The Hartree–Fock weight in HAlSe, from energy moments

HAlSe is linear, in the order H–Al–Se along z. It has Al–H = 1.57 Å and Al–Se = 2.13 Å. Ĥ is the Coulomb Hamiltonian of 10 electrons (38 more are frozen) in 9 orbitals: 10σ² 11σ² 12σ² 5π⁴ of Hartree–Fock (RHF) in cc-pVDZ, and the 4 virtual combinations closest to the STO-3G space. Its rounded integrals define a finite-basis problem, not the continuum one. Energies are in mEh, with totals counted from E(RHF) = −2642.340 Eh. The Fock levels are 10σ −840 (86% on Se), 11σ −559 (51% on H), 12σ −408 (64% on Se), 5π −328 (87% on Se), 6π 172 (86% on Al), 13σ 196 (51% on Al) and 14σ 612 (65% on Al). Percentages are uncertified weights of orbitals on atoms and, below, of vectors in excitations i → a of the RHF determinant (only the largest are listed).

ψ is the lowest of 1436 ¹A₁ states (in C₂v), with energy E₀. Bound w = |⟨Φ|ψ⟩|², for the RHF determinant Φ, from its Lanczos coefficients a_k (diagonal) and b_k, which encode its energy moments, and a sharp floor under the second level. Bounds are rounded outwards. Widths are taken from the printed bounds; other table entries, intermediate steps and diagnostics use unrounded values.

As exceptions, (V/D)², the share of the variance and the share of the slack come from the printed numbers.

The second ¹A₁ level (90% 5π → 6π), rounded down, is β = 181. A verified Cholesky factorization of Ĥ − β plus a rank-one term proves that only ψ lies below it (this step needs the whole matrix, and is not timed below). So w is Φ's whole weight below 181. These are the heaviest excitations in ψ, each with the norm V and mean energy D of its part of ĤΦ, and the first-order weight (V/D)² (all uncertified):
excitation | coupling V | energy D | (V/D)² | weight in ψ
5π² → 6π² | 89 | 860 | 0.011 | 0.012
12σ 5π → 6π 13σ | 94 | 894 | 0.011 | 0.012
5π → 6π | 0 | – | 0 | 0.0056
12σ² → 13σ² | 56 | 839 | 0.0045 | 0.0042
11σ² → 13σ² | 66 | 1072 | 0.0038 | 0.0040

Their V² make up 46% of the variance, b₁² = 230.01². With a₁ = 0, Cantelli's inequality gives w ≥ 181²/(181² + 230.01²) ≈ 0.382. Next, a₂ = 1195.61, so the Ritz values are 597.805 ∓ √(597.805² + 230.01²) = −42.72 and 1238.33. As E₀ is below the first, averaging (Ĥ − 1238.33)² in Φ gives w ≤ (230.01² + 1238.33²)/1281.05² ≈ 0.967 (Gauss). For the other side, the pivots of the Lanczos matrix minus β start from d₁ = −181, with d₂ = 1195.61 − 181 + 230.01²/181 = 1306.9. Closing the chain with a* = β + b₂²/d₂ = 181 + 562.48²/1306.9 = 423.1 makes β an eigenvalue, with the levels −81.4, 181 and 1519.1 (Gauss–Radau) and the lowest eigenvector (1, −0.3539, 0.3946). No spectrum with these moments has less weight below β (Chebyshev–Markov–Stieltjes), so w ≥ 1/(1 + 0.3539² + 0.3946²) ≈ 0.780.

Repeating this for 10 steps (29 ms to find a_k and b_k), the lowest levels also enclose E₀ (Lehmann, Ritz). The last column uses the uncertified w = 0.94022:
k | a_k | b_k | d_k | a* | E₀ ≥ | E₀ ≤ | w ≥ | w ≤ | width/(1 − w)
1 | 0 | 230 | −181 | −111 | −292.3 | 0 | 0.382 | 1 | 10
2 | 1196 | 562 | 1307 | 423 | −81.5 | −42.7 | 0.780 | 0.967 | 3.1
3 | 2016 | 1053 | 1593 | 877 | −58.9 | −48.4 | 0.889 | 0.955 | 1.1
4 | 2689 | 1460 | 1812 | 1357 | −54.1 | −50.1 | 0.919 | 0.949 | 0.50
5 | 3329 | 1796 | 1972 | 1817 | −52.6 | −50.8 | 0.930 | 0.946 | 0.27
6 | 4027 | 2210 | 2211 | 2389 | −52.08 | −51.14 | 0.9348 | 0.9439 | 0.15
7 | 5049 | 2715 | 2660 | 2952 | −51.86 | −51.33 | 0.9369 | 0.9426 | 0.095
8 | 5752 | 2491 | 2800 | 2396 | −51.73 | −51.44 | 0.9383 | 0.9417 | 0.057
9 | 4877 | 2164 | 2481 | 2069 | −51.65 | −51.50 | 0.9391 | 0.9411 | 0.033
10 | 4258 | 2087 | 2189 | 2171 | −51.610 | −51.538 | 0.9396 | 0.9407 | 0.018

At k = 3, 78% of the slack is in the lower bound, whose spectrum puts 0.079 at 181. The true second level has no weight, and the heaviest excited levels have 0.0077 at 225 (64% 5π → 6π), 0.0063 at 377 (63% 12σ → 13σ) and 0.0063 at 700 (19% 5π² → 6π²), uncertified. Lowering β to 65 or −5 would leave w ≥ 0.757 or 0.352. Knowing E₀ = −51.57 would give Eckart's w ≥ 181/232.57 ≈ 0.778, and Gordon's w ≤ 1/(1 + (51.57/230.01)²) ≈ 0.953, and then [0.917, 0.946] at k = 2, [0.9338, 0.9426] at k = 3 and [0.9377, 0.9414] at k = 4.

Varying Al–Se, with new orbitals each time:
Al–Se | b₁ | a₂ | b₂ | β | w ≥ (Cantelli) | w at k = 2 | w later | heaviest excitation
1.90 Å | 231 | 1281 | 578 | 228 | 0.493 | [0.837, 0.971] | [0.9478, 0.9525] at k = 6 | 1.3% 5π² → 6π²
2.13 Å | 230 | 1196 | 562 | 181 | 0.382 | [0.780, 0.967] | [0.9383, 0.9417] at k = 8 | 1.2% 5π² → 6π²
2.50 Å | 222 | 1048 | 520 | 122 | 0.232 | [0.674, 0.961] | [0.9128, 0.9169] at k = 10 | 2.3% 12σ 5π → 13σ 6π
2.90 Å | 203 | 959 | 447 | 83 | 0.143 | [0.612, 0.961] | [0.8852, 0.8887] at k = 12 | 3.4% 12σ 5π → 13σ 6π
3.40 Å | 190 | 977 | 378 | 51 | 0.067 | [0.562, 0.967] | [0.9093, 0.9144] at k = 12 | 1.9% 5π² → 13σ²

So w is lower at 2.90 Å than at any other value shown.